A lower bound worked in full for the methaniminyl radical (H₂CN), (5e, 4o)

The model geometry is planar C2v, with these bond lengths in Å: C–N 1.24; each C–H 1.11. Angle: H1–C–H2 117°. H is the Coulomb Hamiltonian of 5 electrons in the 4 natural orbitals of a ²B₂ CASSCF/cc-pVDZ solution, with 5 inner orbitals (4 a₁, 1 b₂) kept full.

Orbitals (C2v labels; main atomic weights):
1 (a₁): on N; N 2s 52%, N 2p 31%
2 (b₁): π(C–N); N 2p 53%, C 2p 47%
3 (b₂): N 2p
4 (b₁): π*(C–N); C 2p 53%, N 2p 47%

With E_pq = Σ_σ a†_pσ a_qσ, and leaving out the constant energy of the nuclei and inner orbitals, H = Σ h_pq E_pq + ½ Σ (pq|rs)(E_pq E_rs − δ_qr E_ps). The integrals below, rounded to whole millihartrees (mEh), define this finite model, whose lower bounds say nothing about the continuum. Those not related to them by permutation symmetry are zero.
h₁₁ = −2746, h₂₂ = −2330, h₃₃ = −2454, h₄₄ = −2034, h₂₄ = 405
(11|11) = 620, (22|22) = 511, (33|33) = 635, (44|44) = 544, (11|22) = 461, (11|33) = 563, (11|44) = 492, (22|33) = 483, (22|44) = 514, (33|44) = 495
(12|12) = 42, (13|13) = 84, (14|14) = 66, (23|23) = 18, (24|24) = 158, (34|34) = 18
(11|24) = −135, (12|14) = −38, (22|24) = −43, (23|34) = −16, (24|33) = −135, (24|44) = −42

Enclose its lowest doublet energy E by a trial state and a certificate short enough to check.

Energy bounds are rounded outwards (lower ones down, upper ones up), and floors on eigenvalues and the certificate's constant are rounded down. Gaps come from the printed energies.

The determinant Φ with occupations |2210⟩ has E₀ = 2h₁₁ + 2h₂₂ + h₃₃ + (11|11) + (22|22) + 4(11|22) + 2(11|33) + 2(22|33) − 2(12|12) − (13|13) − (23|23) = −7725. These orthogonal functions have its spin:
E₄₂²Φ/2, with coupling to Φ (24|24) = 158, lies −2h₂₂ + 2h₄₄ − (22|22) + (44|44) − 4(11|22) + 4(11|44) − 2(22|33) + 2(33|44) + 2(12|12) − 2(14|14) + (23|23) − (34|34) = 725 above it
E₄₁²Φ/2, with coupling to Φ (14|14) = 66, lies −2h₁₁ + 2h₄₄ − (11|11) + (44|44) − 4(11|22) − 2(11|33) + 4(22|44) + 2(33|44) + 2(12|12) + (13|13) − 2(24|24) − (34|34) = 1258 above it
E₃₂E₄₃Φ, with squared norm 2 and coupling to Φ −h₂₄ − 2(11|24) + (12|14) − (22|24) + 2(23|34) − (24|33) = −27
On Φ and these, H − E₀ has the lower triangle [0; 158, 725; 66, 42, 1258; −27, 20, −38, 594]. The coefficients 1, −0.21, −0.04, 0.04 give E ≤ −7725 − 38.3731/1.0489 ≤ −7761.58. Full CI, which is numerically exact, gives E ≤ −7762.395, so the correlation energy E₀ − E is 37.395 mEh.

On 5 electrons, H is a sum over pairs of K = (h + h′)/4 + v, where h and h′ act on the pair's two electrons and v is their repulsion. A doublet has on average 4 singlet and 6 triplet pairs. Each costs at least K's lowest eigenvalue for its spin (the D condition). The normalized pair 11 has 2×(−2746)/4 + 620 = −753.0, and 12 has (−2746 − 2330)/4 + 461 ± 42. Here are K's blocks, as rounded lower triangles, each with a floor on its eigenvalues that was proved by exact elimination.
Singlet 11, 22, 24, 33, 44: [−753.0; 42.0, −654.0; −53.7, 82.4, −419.0; 84.0, 18.0, −22.6, −592.0; 66.0, 158.0, 83.8, 18.0, −473.0] ≥ −808.8
Singlet 12, 14: [−766.0; −71.8, −637.0] ≥ −798.1
Singlet 13: −653.0
Singlet 23, 34: [−695.0; −49.8, −609.0] ≥ −717.8
Triplet 12, 14: [−850.0; 4.3, −769.0] ≥ −850.3
Triplet 13: −821.0
Triplet 23, 34: [−731.0; 17.8, −645.0] ≥ −734.6
Triplet 24: −735.0
So E ≥ −4×808.8 − 6×850.3 = −8337.0, a gap of 1537% of the correlation energy.

Holes give the Q condition. The full shell has the Fock elements F₁₁ = −2746 + 620 + 2×461 − 42 + 2×563 − 84 + 2×492 − 66 = 714, F₂₂ = −2330 + 511 + 2×461 − 42 + 2×483 − 18 + 2×514 − 158 = 879, F₃₃ = −2454 + 635 + 2×563 − 84 + 2×483 − 18 + 2×495 − 18 = 1143, F₄₄ = −2034 + 544 + 2×492 − 66 + 2×514 − 158 + 2×495 − 18 = 1270 and F₂₄ = −166, and the energy tr(h + F) = −5558. Its 3 holes have −F for h and the same repulsion, and form 1.5 singlet and 1.5 triplet pairs.
Singlet 11, 22, 24, 33, 44: [−94.0; 42.0, −368.0; −53.7, 56.6, −402.5; 84.0, 18.0, −22.6, −508.0; 66.0, 158.0, 58.0, 18.0, −726.0] ≥ −793.1
Singlet 12, 14: [−293.5; −90.0, −434.0] ≥ −478.0
Singlet 13: −281.5
Singlet 23, 34: [−510.0; −68.0, −693.5] ≥ −716.0
Triplet 12, 14: [−377.5; −14.0, −566.0] ≥ −567.1
Triplet 13: −449.5
Triplet 23, 34: [−546.0; 36.0, −729.5] ≥ −736.4
Triplet 24: −718.5
So E ≥ −5558 − 1.5×793.1 − 1.5×736.4 ≥ −7852.3, a gap of 240%.

Subtracting squares first does better. Let γ_pq = ⟨E_pq⟩ and Γ_pq,rs = Σ_στ ⟨a†_pσ a†_qτ a_sτ a_rσ⟩ = Γ_qp,sr = Γ_rs,pq in a real state, so that ⟨H⟩ = Σ h_pq γ_pq + ½ Σ (pr|qs) Γ_pq,rs. ‖B‖² is ⟨B†B⟩ summed over any spin components, P†_pq = a†_p↑a†_q↓ + a†_q↑a†_p↓ (one term if p = q), and σ_pq = a†_p σ a_q with Pauli's matrices.
s₁ = ‖P†₁₃‖² = 2 − γ₁₁ − γ₃₃ + Γ₁₃,₁₃ + Γ₁₃,₃₁
s₂ = ‖E₁₄ − 0.96E₁₂ + 0.3E₂₁ + 0.08E₄₁‖² = 0.0964γ₁₁ + 0.9216γ₂₂ + γ₄₄ − 1.92γ₂₄ + 1.0116Γ₁₂,₂₁ + 1.0064Γ₁₄,₄₁ − 0.576Γ₁₁,₂₂ + 0.4464Γ₁₁,₂₄ + 0.16Γ₁₁,₄₄ − 1.872Γ₁₂,₄₁
s₃ = ‖P†₂₂ + 0.62P†₁₁ + 0.26P†₄₄‖² = 1.452 − 0.3844γ₁₁ − γ₂₂ − 0.0676γ₄₄ + 0.1922Γ₁₁,₁₁ + 0.5Γ₂₂,₂₂ + 0.0338Γ₄₄,₄₄ + 0.62Γ₁₁,₂₂ + 0.1612Γ₁₁,₄₄ + 0.26Γ₂₂,₄₄
s₄ = ‖σ₂₄ − 0.28σ₂₂ − 0.2σ₄₂ + 0.09σ₃₃‖² = 0.3552γ₂₂ + 0.0243γ₃₃ + 3γ₄₄ − 1.68γ₂₄ − 0.2352Γ₂₂,₂₂ + 0.0504Γ₂₃,₂₃ + 0.1008Γ₂₃,₃₂ − 2.08Γ₂₄,₂₄ − 1.04Γ₂₄,₄₂ − 0.0243Γ₃₃,₃₃ + 1.344Γ₂₂,₂₄ + 1.2Γ₂₂,₄₄ − 0.288Γ₂₃,₃₄ − 0.144Γ₂₃,₄₃
s₅ = ‖P†₁₄ − 0.33P†₁₂‖² = 2.2178 − 1.1089γ₁₁ − 0.1089γ₂₂ − γ₄₄ + 0.66γ₂₄ + 0.1089Γ₁₂,₁₂ + 0.1089Γ₁₂,₂₁ + Γ₁₄,₁₄ + Γ₁₄,₄₁ − 0.66Γ₁₂,₁₄ − 0.66Γ₁₂,₄₁
s₆ = ‖P†₁₁ + 0.16P†₃₃ − 0.11P†₂₄ + 0.08P†₄₄‖² = 1.0562 − γ₁₁ − 0.0121γ₂₂ − 0.0256γ₃₃ − 0.0185γ₄₄ + 0.0176γ₂₄ + 0.5Γ₁₁,₁₁ + 0.0121Γ₂₄,₂₄ + 0.0121Γ₂₄,₄₂ + 0.0128Γ₃₃,₃₃ + 0.0032Γ₄₄,₄₄ − 0.22Γ₁₁,₂₄ + 0.16Γ₁₁,₃₃ + 0.08Γ₁₁,₄₄ − 0.0352Γ₂₄,₃₃ − 0.0176Γ₂₄,₄₄ + 0.0128Γ₃₃,₄₄
s₇ = ‖σ₁₁‖² = 3γ₁₁ − 3Γ₁₁,₁₁
s₈ = ‖P†₂₄ + 0.1P†₁₁ + 0.01P†₄₄‖² = 2.0101 − 0.01γ₁₁ − γ₂₂ − 1.0001γ₄₄ − 0.02γ₂₄ + 0.005Γ₁₁,₁₁ + Γ₂₄,₂₄ + Γ₂₄,₄₂ + 0.00005Γ₄₄,₄₄ + 0.2Γ₁₁,₂₄ + 0.001Γ₁₁,₄₄ + 0.02Γ₂₄,₄₄

In ⟨H⟩ − 76.6s₁ − 31s₂ − 95s₃ − 98s₄ − 27.5s₅ − 526s₆ − 69.7s₇ − 37.4s₈, these coefficients change:
constant: −2×76.6 − 1.452×95 − 2.2178×27.5 − 1.0562×526 − 2.0101×37.4 ≥ −982.87
γ₁₁: −2746 + 76.6 − 0.0964×31 + 0.3844×95 + 1.1089×27.5 + 526 − 3×69.7 + 0.01×37.4 ≈ −2288.1
γ₂₂: −2330 − 0.9216×31 + 95 − 0.3552×98 + 0.1089×27.5 + 0.0121×526 + 37.4 ≈ −2251.62
γ₃₃: −2454 + 76.6 − 0.0243×98 + 0.0256×526 ≈ −2366.32
γ₄₄: −2034 − 31 + 0.0676×95 − 3×98 + 27.5 + 0.0185×526 + 1.0001×37.4 ≈ −2277.94
γ₂₄: 810 + 1.92×31 + 1.68×98 − 0.66×27.5 − 0.0176×526 + 0.02×37.4 ≈ 1007.5
Γ₁₁,₁₁: 310 − 0.1922×95 − 0.5×526 + 3×69.7 − 0.005×37.4 ≈ 237.65
Γ₁₂,₁₂: 461 − 0.1089×27.5 ≈ 458.01
Γ₁₂,₂₁: 42 − 1.0116×31 − 0.1089×27.5 ≈ 7.65
Γ₁₃,₁₃: 563 − 76.6 = 486.4
Γ₁₃,₃₁: 84 − 76.6 = 7.4
Γ₁₄,₁₄: 492 − 27.5 = 464.5
Γ₁₄,₄₁: 66 − 1.0064×31 − 27.5 ≈ 7.3
Γ₂₂,₂₂: 255.5 − 0.5×95 + 0.2352×98 ≈ 231.05
Γ₂₃,₂₃: 483 − 0.0504×98 ≈ 478.06
Γ₂₃,₃₂: 18 − 0.1008×98 ≈ 8.12
Γ₂₄,₂₄: 514 + 2.08×98 − 0.0121×526 − 37.4 ≈ 674.08
Γ₂₄,₄₂: 158 + 1.04×98 − 0.0121×526 − 37.4 ≈ 216.16
Γ₃₃,₃₃: 317.5 + 0.0243×98 − 0.0128×526 ≈ 313.15
Γ₄₄,₄₄: 272 − 0.0338×95 − 0.0032×526 − 0.00005×37.4 ≈ 267.1
Γ₁₁,₂₂: 42 + 0.576×31 − 0.62×95 ≈ 0.96
Γ₁₁,₂₄: −76 − 0.4464×31 + 0.22×526 − 0.2×37.4 ≈ 18.4
Γ₁₁,₃₃: 84 − 0.16×526 = −0.16
Γ₁₁,₄₄: 66 − 0.16×31 − 0.1612×95 − 0.08×526 − 0.001×37.4 ≈ 3.61
Γ₁₂,₁₄: −270 + 0.66×27.5 = −251.85
Γ₁₂,₄₁: −76 + 1.872×31 + 0.66×27.5 ≈ 0.18
Γ₂₂,₂₄: −86 − 1.344×98 ≈ −217.71
Γ₂₂,₄₄: 158 − 0.26×95 − 1.2×98 = 15.7
Γ₂₃,₃₄: −32 + 0.288×98 ≈ −3.78
Γ₂₃,₄₃: −270 + 0.144×98 ≈ −255.89
Γ₂₄,₃₃: −32 + 0.0352×526 ≈ −13.48
Γ₂₄,₄₄: −84 + 0.0176×526 − 0.02×37.4 ≈ −75.49
Γ₃₃,₄₄: 18 − 0.0128×526 ≈ 11.27
Sharing each, unrounded, among its equal moments gives new integrals, and a new K.
Singlet 11, 22, 24, 33, 44: [−668.74; 0.96, −663.71; 13.01, 24.16, −242.16; −0.16, 18.00, −9.54, −556.86; 3.61, 15.70, 124.72, 11.27, −604.76] ≥ −669.74
Singlet 12, 14: [−669.28; 0.10, −669.71] ≥ −669.74
Singlet 13: at least −669.81
Singlet 23, 34: [−668.30; −3.89, −648.06] ≥ −669.03
Triplet 12, 14: [−684.57; −0.08, −684.31] ≥ −684.60
Triplet 13: at least −684.61
Triplet 23, 34: [−684.54; 0.12, −684.06] ≥ −684.58
Triplet 24: at least −674.48
So E ≥ −982.87 − 4×669.81 − 6×684.61 = −7769.77, a gap of 20%, and with the short trial state −7769.77 ≤ E ≤ −7761.58.

What each square buys, with the weights optimized afresh each time:
square | E ≥ with those up to it | E ≥ with all but it
s₁ | −8252 | −7877.6
s₂ | −8204 | −7862.2
s₃ | −8096 | −7894.6
s₄ | −8059 | −7945.0
s₅ | −8036 | −7795.9
s₆ | −8007 | −8031
s₇ | −7798.8 | −8007
s₈ | −7768.7 | −7798.8

A semidefinite program over all squares of aa, a†a† and a†a (DQG) certifies −7763.637 (a gap of 3.3%, in 0.04 s). Adding T1 and T2′, the sums of two squares of cubic operators whose three-electron terms cancel, gives −7762.396 (exact but for rounding).